A donor in an oblate valley and a magnetic field

The masses along x, y and z are 1, 1 and 0.5. In effective atomic units H = ½(p_x + A_x)² + ½(p_y + A_y)² + p_z² − 1/r, with A = 0.025(−y, x, 0) for a field B = 0.05. Enclose E, the lowest level with L_z = m = −2 and odd parity under z → −z, in the 3D continuum.

Bounds are rounded outwards (lower ones down, upper ones up). Gaps and percentages come from the printed numbers.

Without the attraction the spectrum starts at E₀ = 0.025, the lowest Landau level.

Lowering every inverse mass to 1 and dropping the harmonic term leaves a Coulomb level with n = 4, so E ≥ −1/(2·1·4²) − 0.05 ≥ −0.08125. The kinetic energy contains ½(p_x² + p_y² + p_z²) and ½p_z². Each can take part of the charge, as a Coulomb problem in 3 and 1 dimensions with n ≥ 4 and 1. Shares in the ratio 16 : 1 give E ≥ −1/34 − 0.05 ≥ −0.07942. From above, the trial function r³ e^(−λr) with nℓ = 4f has ⟨H⟩ = (2/3)λ² − 0.25λ − 0.05 + 0.0046875/λ², and λ = 0.35 gives E ≤ −0.01756.

To prove E ≥ ε, show that H − ε has no negative eigenvalue. For a share t of the kinetic energy, write H − ε = [t(p² + λ²)/2 − 1/r] + W. The bracket is diagonal in the Sturmians, which are Coulomb functions with the common exponent λ and ⟨1/r⟩ = 1. Its entries are tλn − 1, with n = radial nodes + ℓ + 1, so only the first few are negative. W is a sum of squares ‖Xψ‖². Projecting each Xψ on a few Sturmians can only lower it, and leaves a finite matrix (Bazley–Fox).

Take t = 1, λ = 0.14 and ε = −0.05981, so that W = 0.0003125(x² + y²) + 0.5p_z² + 0.00001. Drop the last term, which is positive. Let c₁ to c₈ be ψ's coefficients on (nℓ) = 4f, 5f, 6f, 6h, 7f, 7h, 8f, 8h. The bracket is nonnegative on all others, and on these it gives
  −0.44c₁² − 0.3c₂² − 0.16c₃² − 0.16c₄² − 0.02c₅² − 0.02c₆² + 0.12c₇² + 0.12c₈².
Projected on n ≤ 6, the term in x² + y² adds
  6.833(c₁ − (3√2/4)c₂ + (1/2)c₃ − (√5/5)c₄ − (√30/60)c₅ + (√15/30)c₆)²
  + 9.395(c₂ − √2 c₃ + (4√10/55)c₄ + (√15/5)c₅ − (√30/11)c₆ − 0.1557c₇ + 0.1693c₈)²
  + 4.881(c₃ − 1.351c₅ + (2√330/75)c₇)²
  + 5.591(c₄ − (41√3/90)c₆ + (√78/45)c₈)²
  + 1.503(c₅ − (2√11/11)c₇)²
  + 3.849(c₆ − (√26/13)c₈)².
The term in p_z² adds
  0.09236(c₁ + 0.3201c₂ − (12/127)c₃ − (42√5/127)c₄ − (√30/127)c₅ − (7√15/127)c₆)²
  + 0.09508(c₂ + (11√2/69)c₃ + 0.01833c₄ − (4√15/115)c₅ − 0.6668c₆)²
  + 0.05580(c₃ + (2√5/55)c₄ + (√30/10)c₅ + (4√15/55)c₆)²
  + 0.03818(c₄ + (√3/6)c₆)²
  + 0.03500(c₅)²
  + 0.03500(c₆)².
The sum has the diagonal 6.49, 16.9, 25.3, 7.38, 16.1, 9.84, 2.04, 1.20. Eliminating c₈ down to c₁ gives the pivots 1.20, 1.99, 1.46, 2.36, 2.89, 2.87, 1.95, 0.506. With no negative pivots, E ≥ −0.05981.

Now every square is projected on n ≤ N + 1 and ℓ ≤ max ℓ + 1. The upper bound is Rayleigh–Ritz's on n ≤ N, with its own λ, and both are checked in interval arithmetic.
N | max ℓ | functions | λ | t | lower | upper | gap/binding | seconds, given λ
4 | 3 | 1 | 0.4 | 0.4 | −0.0381 | −0.017 | 0.37 | 0.04
5 | 4 | 2 | 0.45 | 0.34 | −0.0365 | −0.019 | 0.31 | 0.04
6 | 5 | 4 | 0.4 | 0.37 | −0.0327 | −0.0285 | 0.075 | 0.03
8 | 7 | 9 | 0.4 | 0.36 | −0.03157 | −0.03075 | 0.015 | 0.04
10 | 9 | 16 | 0.4 | 0.36 | −0.031369 | −0.03117 | 0.0035 | 0.04
13 | 12 | 30 | 0.5 | 0.28 | −0.0313240 | −0.031294 | 5.3e-4 | 0.04
17 | 16 | 56 | 0.5 | 0.28 | −0.03131731 | −0.0313158 | 2.7e-5 | 0.04
23 | 20 | 108 | 0.6 | 0.22 | −0.031317032 | −0.031316964 | 1.2e-6 | 0.06
31 | 24 | 198 | 0.8 | 0.14 | −0.0313170197 | −0.0313170159 | 6.7e-8 | 0.1
The binding energy obeys 0.0563170159 ≤ E₀ − E ≤ 0.0563170197, and relative gaps use its lower end. The earlier lower bounds fall short of the best upper one by 89% (heaviest mass), 85% (split charge) and 51% (the worked projection).

At N = 17 and ε = −0.03131731, W = 0.36|p_x − ip_y − 0.025i(x − iy)|² + 0.0000875(x² + y²) + 0.86p_z² + 0.00031731. Without the term in |p_x − ip_y − 0.025i(x − iy)|², the bound is −0.0395; without x² + y², the bound is −0.0400; without p_z², the bound is −0.066.

Keeping only the lowest angular momenta, at N = 17 and the same λ, with t searched afresh:
max ℓ | its weight in ψ at N = 31 (uncertified) | lower | upper
3 | 0.8016 | −0.0364 | −0.020
5 | 0.1650 | −0.0324 | −0.0290
7 | 0.0278 | −0.03151 | −0.03083
9 | 0.0046 | −0.031353 | −0.03121
11 | 7.8e-4 | −0.0313239 | −0.031294

The best Ritz function's moments (uncertified), with the first trial's in brackets, are ⟨1/r⟩ ≈ 0.0784 (0.0875), ⟨x² + y²⟩ ≈ 92.6 (122), ⟨z²⟩ ≈ 128 (61.2), ⟨p_x² + p_y²⟩ ≈ 0.0984 (0.0817) and ⟨p_z²⟩ ≈ 0.0190 (0.0408).

Other levels, bounded the same way:
sector | level | lower | upper | level − E ≥ | ≤
m = 0, even in z | 1 | −0.390049 | −0.390038 | −0.358732 | −0.358720
m = 0, odd in z | 1 | −0.075016 | −0.075014 | −0.043699 | −0.043696
m = −1, even in z | 1 | −0.124026 | −0.124021 | −0.092709 | −0.092703

The sector's lowest level of H + gp_z² is concave in g, and its slope is the mean ⟨p_z²⟩. So the chords between lower bounds at ±g and E ≤ −0.0313170159 enclose that mean.
g | lower at g | lower at −g | mean ≥ | ≤
0.3 | −0.0263436064 | −0.0380569839 | 0.0165 | 0.0225
0.03 | −0.0307563079 | −0.0318946972 | 0.01869 | 0.01926
0.003 | −0.0312602007 | −0.0313740082 | 0.018938 | 0.018998